Chiral XY chain with a biquadratic coupling in the potential 1.5(1 − cos x) + 0.8(1 − cos 3x)

An infinite classical chain has planar spins at angles xᵢ, and H = Σ [W(xᵢ₊₁ − xᵢ) + V(xᵢ)], with W(d) = 1 − cos(d − a) + 0.2(1 − cos 2d) and V(x) = 1.5(1 − cos x) + 0.8(1 − cos 3x). Bound the least energy per site, E₀, over all configurations and mean twists, for a = 30°, 65°, 90°, 115°, 135° and 175°.

Bounds are rounded outwards (lower ones down, upper ones up) after allowing for numerical error, so even a round value can move by one in the last place. Gaps come from the printed bounds.

Give the link from x to y the energy W(y − x) + (V(x) + V(y))/2 + u(y) − u(x). For any bounded u the last two terms telescope, so the cheapest link bounds E₀ from below. The symmetry (x, y) → (−y, −x) allows an odd u, so take u = Σ bₘ sin mx, with m = 1 to n. A linear program chooses the bₘ, and interval arithmetic on a refined grid, with a bound on the curvature between its points, proves each minimum. By periodicity only |y − x − a| ≤ π matters.

For a = 30°, the trial state, from a search of periodic ones, has every x = 0°. It gives E₀ ≤ 0.13398, while states with mean steps of 72° and 51.4° lie 1121% and 1215% higher (such comparisons use unrounded energies, and omit rivals with periods over 7 sites, which can lie closer or slightly lower). With u = 0 a cheapest link runs from about −4° to 4°, and changes sin x by 0.14, which a chain cannot do on average. Percentages are relative to the upper bound.

n | bₘ | lower bound | gap
0 | – | 0.1015 | 24%
1 | 0.5 | 0.13397 | 0.0075%

For a = 65°, the trial state has every x = 0°. It gives E₀ ≤ 0.57739, while states with mean steps of 60° and 72° lie 130% and 157% higher. With u = 0 a cheapest link runs from about −8° to 8°, and changes sin x by 0.28.

n | bₘ | lower bound | gap
0 | – | 0.457 | 21%
1 | 0.9 | 0.57737 | 0.0035%

For a = 90°, the trial state has every x = 0°. It gives E₀ ≤ 1.00001, while states with mean steps of 72° and 60° lie 49% and 73% higher. With u = 0 a cheapest link runs from about −10° to 10°, and changes sin x by 0.35.

n | bₘ | lower bound | gap
0 | – | 0.834 | 17%
1 | 0.875 | 0.99738 | 0.26%
2 | 0.90, 0.04 | 0.99993 | 0.0080%

For a = 115°, the trial state has every x = 0°. It gives E₀ ≤ 1.42262, while states with mean steps of 72° and 60° lie 13% and 15% higher. With u = 0 a cheapest link runs from about −10° to 10°, and changes sin x by 0.35.

n | bₘ | lower bound | gap
0 | – | 1.263 | 11%
1 | 0.518 | 1.3933 | 2.1%
2 | 0.586, 0.153 | 1.42257 | 0.0035%

For a = 135°, the trial state has every x = 0°. It gives E₀ ≤ 1.70711, while states with mean steps of 60° and 72° lie 4.3% and 27% higher. With u = 0 a cheapest link runs from about −118° to 7°, and changes sin x by 1.0.

n | bₘ | lower bound | gap
0 | – | 1.419 | 17%
1 | 0.3 | 1.6708 | 2.1%
2 | 0.3166, 0.0454 | 1.6874 | 1.2%
3 | 0.366, 0.078, 0.057 | 1.70706 | 0.0029%

For a = 175°, the trial state takes x = −14.5°, 126.7° and repeats 360° further on, a mean step of 180°. It gives E₀ ≤ 1.73701, while states with mean steps of 154.3° and 144° lie 3.3% and 4.6% higher. With u = 0 a cheapest link runs from about −126° to 14°, and changes sin x by 1.1.

n | bₘ | lower bound | gap
0 | – | 1.6815 | 3.2%
1 | 0.052 | 1.73518 | 0.11%

The lower bounds took 2 s.